Consistent marginals for the spin-(1, ½) Heisenberg comb on a J₁–J₂ backbone

Each cell n ∈ ℤ has spins aₙ and bₙ of lengths 1 and ½ (ħ = 1), and

H = Σₙ [aₙ·aₙ₊₁ + 1.5 aₙ·bₙ + aₙ·aₙ₊₂].

Bound the ground-state energy per cell, e, by requiring a cluster's density matrix to look translation invariant.

Gaps and percentages come from the printed, rounded numbers, unless stated otherwise.

On the consecutive sites a₁, b₁, a₂, b₂, a₃ (written a₁…a₃), sharing each term equally among its copies gives

K = (1/2) (a₁·a₂ + a₂·a₃) + (3/4) (a₁·b₁ + a₂·b₂) + a₁·a₃,

whose translates add up to H. The lowest sectors of K begin at −3.3163 for total spin 0 (4 multiplets), −3.049 for 1 (9) and −1.905 for 2 (8). So e ≥ −3.317 (bounds are verified and rounded outwards). Averaged over translations, the true state has the same reduced density matrix (marginal) on a₁b₁a₂ and a₂b₂a₃, and minimizing ⟨K⟩ under that condition raises the bound to −3.089. To see what matters, each row below requires one more operator to have the same mean on all its copies in the cluster. Each was picked for its gain and simplicity, from up to 13 tried at that step.

operator | copies' means in the previous optimal density matrix | e ≥ | part of the full gain so far | lost if only this row is dropped (from unrounded values)
aₙ·aₙ₊₁ | 0.46, −1.23 | −3.165 | 67% | 44%
aₙ·bₙ | −0.82, −0.98 | −3.119 | 87% | 30%
(aₙ·aₙ₊₁)² | 1.45, 1.23 | −3.092 | 99% | 12%

The multipliers of these conditions add terms that cancel between translates. Rounded, they give the certificate

K′ = 0.74 a₁·a₂ + 0.26 a₂·a₃ + 1.5 a₁·b₁ + a₁·a₃ + 0.2 (a₁·a₂)² − 0.2 (a₂·a₃)².

The cluster also holds b₂, which this operator leaves free but the sectors count. The lowest sectors of K′ begin at −3.089 for total spin 0, −3.0945 for 1 and −3.0945 for 2. So e ≥ −3.095. The last row's −3.092 uses the multipliers before rounding, and the full −3.089 uses all the conditions, in separate certificates.

On a₁…b₃, equal shares give −3.105, and equal marginals on a₁…b₂ and a₂…b₃ give −2.993.

operator | copies' means in the previous optimal density matrix | e ≥ | part of the full gain so far | lost if only this row is dropped (from unrounded values)
aₙ·bₙ | −0.84, −0.98, −0.84 | −3.058 | 42% | 16%
{bₙ·aₙ₊₁, aₙ₊₁·bₙ₊₁} (anticommutator) | −0.30, −0.09 | −3.054 | 46% | 6%
{bₙ·aₙ, aₙ·bₙ₊₁} (anticommutator) | 0.09, −0.31 | −3.002 | 92% | 6%
bₙ·aₙ₊₁ | 0.101, 0.083 | −3.002 | 92% | 2%
aₙ·bₙ₊₁ | 0.059, 0.086 | −3.000 | 94% | 2%
{aₙ·aₙ₊₁, aₙ₊₁·bₙ} (anticommutator) | −1.057, −1.091 | −3.000 | 94% | 0.6%
{aₙ₊₁·aₙ, aₙ·bₙ₊₁} (anticommutator) | −1.099, −1.058 | −2.999 | 95% | 0.6%

Rounded, the multipliers of these conditions give

K″ = 0.5 a₁·a₂ + 0.5 a₂·a₃ + 0.695 a₁·b₁ + 0.11 a₂·b₂ + 0.695 a₃·b₃ + a₁·a₃ − 0.12 {b₁·a₂, a₂·b₂} + 0.12 {b₂·a₃, a₃·b₃} + 0.12 {b₁·a₁, a₁·b₂} − 0.12 {b₂·a₂, a₂·b₃} + 0.15 b₁·a₂ − 0.15 b₂·a₃ − 0.15 a₁·b₂ + 0.15 a₂·b₃ + 0.035 {a₁·a₂, a₂·b₁} − 0.035 {a₂·a₃, a₃·b₂} − 0.035 {a₂·a₁, a₁·b₂} + 0.035 {a₃·a₂, a₂·b₃}.

The lowest sectors of K″ begin at −2.9994 for total spin ½, −2.993 for 3/2 and −2.156 for 5/2. So e ≥ −3.000. The last row's −2.999 uses the multipliers before rounding, and the full −2.993 uses all the conditions, in separate certificates.

Matrix-product states of bond dimension χ give e ≤ −2.235 (χ = 2), −2.424 (χ = 4), −2.504 (χ = 8), −2.544 (χ = 16) and −2.569 (χ = 32). The best product state found has −1.875, so the correlation energy is about 0.694. The table's three lower bounds impose no condition, equal means for the terms of H, and equal marginals. The gap from the third to −2.569 is given relative to the correlation energy.

best cluster tried of each length | states | no condition | terms of H | marginals | gap | time
a₁…a₃ | 108 | −3.317 | −3.119 | −3.089 | 75% | 0.5 s
a₁…b₃ | 216 | −3.105 | −3.058 | −2.993 | 61% | 0.1 s
a₁…a₄ | 648 | −3.167 | −3.016 | −2.955 | 56% | 0.3 s
a₁…b₄ | 1296 | −3.132 | −3.015 | −2.955 | 56% | 0.4 s
a₁…a₅ | 3888 | −2.878 | −2.740 | −2.705 | 20% | 6 s

Hence −2.705 ≤ e ≤ −2.569. The lower bound comes from the marginals on a₁…a₅, by a separate certificate that is not printed. On a₁…a₅, operators outside H close 20% of the gap left at −2.740.

uncertified mean | optimum on 5 spins | on 9 | trial state
aₙ·aₙ₊₁ | −0.296 | −0.296 | −0.289
aₙ·bₙ | −0.910 | −0.900 | −0.908
aₙ·aₙ₊₂ | −1.427 | −1.060 | −0.918
(aₙ·aₙ₊₁)² | 1.369 | 1.434 | 1.469

The optimum has entropy 2.00 bits on a₁…a₃ but 2.85 on a₁b₁a₂, a drop that no translation-invariant state can have. On a₁…a₅ the drop is 0.53 bits.

With coefficient g on O = aₙ·aₙ₊₁ + aₙ·aₙ₊₂, equal marginals within a₁…b₄ and freshly optimized trial states with χ ≤ 16 give:

g | e ≥ | e ≤ | product state | gap | ⟨O⟩ at the optimum | in the trial state
0.25 | −1.842 | −1.730 | −1.031 | 16% | −1.397 | −0.980
0.5 | −2.199 | −1.986 | −1.312 | 32% | −1.457 | −1.059
1 | −2.955 | −2.544 | −1.875 | 61% | −1.567 | −1.169
1.5 | −3.764 | −3.150 | −2.437 | 86% | −1.665 | −1.254
2 | −4.618 | −3.793 | −3.000 | 104% | −1.748 | −1.311